The hyperfine ground state of a colour centre with 9 nuclei

A spin 1, S₁, has H = Σ A S₁·I (model values, MHz) with 3 × ¹³C (I = 1/2, A = 20), 2 × ¹³C (I = 1/2, A = 15), 3 × ¹³C (I = 1/2, A = 8) and 1 × ²⁹Si (I = 1/2, A = −50). Bound the lowest energy E₀.

Bounds are rounded outwards (lower ones down, upper ones up), term by term in the sums for δ. Errors come from the printed bounds.

E₀ is at least the sum of the minima of H's parts, and for spins a ≤ b a dot product lies between −a(b+1) and ab. Nucleus by nucleus, E₀ ≥ −3×20×(1/2)×(1 + 1) − 2×15×(1/2)×(1 + 1) − 3×8×(1/2)×(1 + 1) − 50×1×(1/2) = −139.

Call the groups' total spins S₂ to S₅. A star of bonds has no sign problem, so by Perron–Frobenius the ground state has each at its largest size, K = 3×1/2 = 3/2 for S₂, 2×1/2 = 1 for S₃, 3×1/2 = 3/2 for S₄ and 1/2 for S₅. Lieb–Mattis gives its total spin, S = |3/2 + 1 + 3/2 − 1/2 − 1| = 5/2. The collinear state gives E₀ ≤ −1×(20×3/2 + 15×1 + 8×3/2 + 50×1/2) = −82, and group by group E₀ ≥ −20×1×(3/2 + 1) − 15×1×(1 + 1) − 8×1×(3/2 + 1) − 50×1×(1/2) = −125.

Slice the couplings into nested layers, each with one coupling to a sum of spins S(…):
  5 S₁·S₂ ≥ −5×1×(3/2 + 1) = −12.5
  7 S₁·S(2,3) ≥ −7×1×(5/2 + 1) = −24.5
  8 S₁·S(2,3,4) ≥ −8×1×(4 + 1) = −40
  −50 S₁·S₅ ≥ −50×1×(1/2) = −25
So E₀ ≥ −102.

The negative couplings give at least −25, and the positive ones can be treated better. Split S₁ into 2 spins 1/2, and minimize each alone. For spin 1/2 and A > 0 the ground state has every group up and the central spin down, mixed with single flip-flops. Its energy is −ΣAK/2 − δ, where the secular equation reads δ = Σ A²K/(2ΣAK + 2δ − A). Here 2ΣAK = 114 and A²K = 20²×3/2 = 600, 15²×1 = 225, 8²×3/2 = 96. The right side falls with δ, so upper and lower bounds alternate, starting from half the largest A:
  δ ≤ 10 gives δ ≥ 600/114 + 225/119 + 96/126 ≥ 5.263 + 1.89 + 0.761 = 7.914
  δ ≥ 7.914 gives δ ≤ 600/109.828 + 225/114.828 + 96/121.828 ≤ 5.464 + 1.96 + 0.788 = 8.212
  δ ≤ 8.212 gives δ ≥ 600/110.424 + 225/115.424 + 96/122.424 ≥ 5.4336 + 1.9493 + 0.7841 = 8.167
  δ ≥ 8.167 gives δ ≤ 600/110.334 + 225/115.334 + 96/122.334 ≤ 5.4381 + 1.9509 + 0.7848 = 8.1738
So E₀ ≥ −25 − 2×(114/4 + 8.1738) = −98.3476.

From above, couple spins of sizes a and b to c (a ⊗ b → c), step by step. In a coupled state Sᵢ acts as gᵢS(X) (projection theorem), with g = 1 at first. Joining X to Y adds the energy G times the product S(X)·S(Y), where G = Σ A gᵢgⱼ over the bonds between them:
  Align S(1,5) to 3/2: g = 1/3 for spin 1/2 and 2/3 for spin 1, inner bonds −50×0.5 = −25.
  Align S(2,3,4) to 4: g = 1/4 for spin 1 and 3/8 for spin 3/2.
  S(1,5) with S(2,3,4), 3/2 ⊗ 4 → 5/2: product (8.75 − 3.75 − 20)/2 = −7.5, G = 20×(3/8)×(2/3) + 15×(1/4)×(2/3) + 8×(3/8)×(2/3) = 9.5, energy −71.25.
So E₀ ≤ −25 − 71.25 = −96.25, with S = 5/2.

Diagonalizing 28 states certifies −97.904 ≤ E₀ ≤ −97.903 MHz. Measured from the upper end, and relative to the 15.903 that it gains below the collinear state, the errors are 258% for nuclei, 170% for groups, 26% for layers, 2.8% for δ and 10% for the coupled state. At total Sᶻ = 5/2, ⟨Sᶻ⟩ ≈ −0.680 for S₁, 1.221 for S₂, 0.873 for S₃, 1.432 for S₄ and −0.346 for S₅.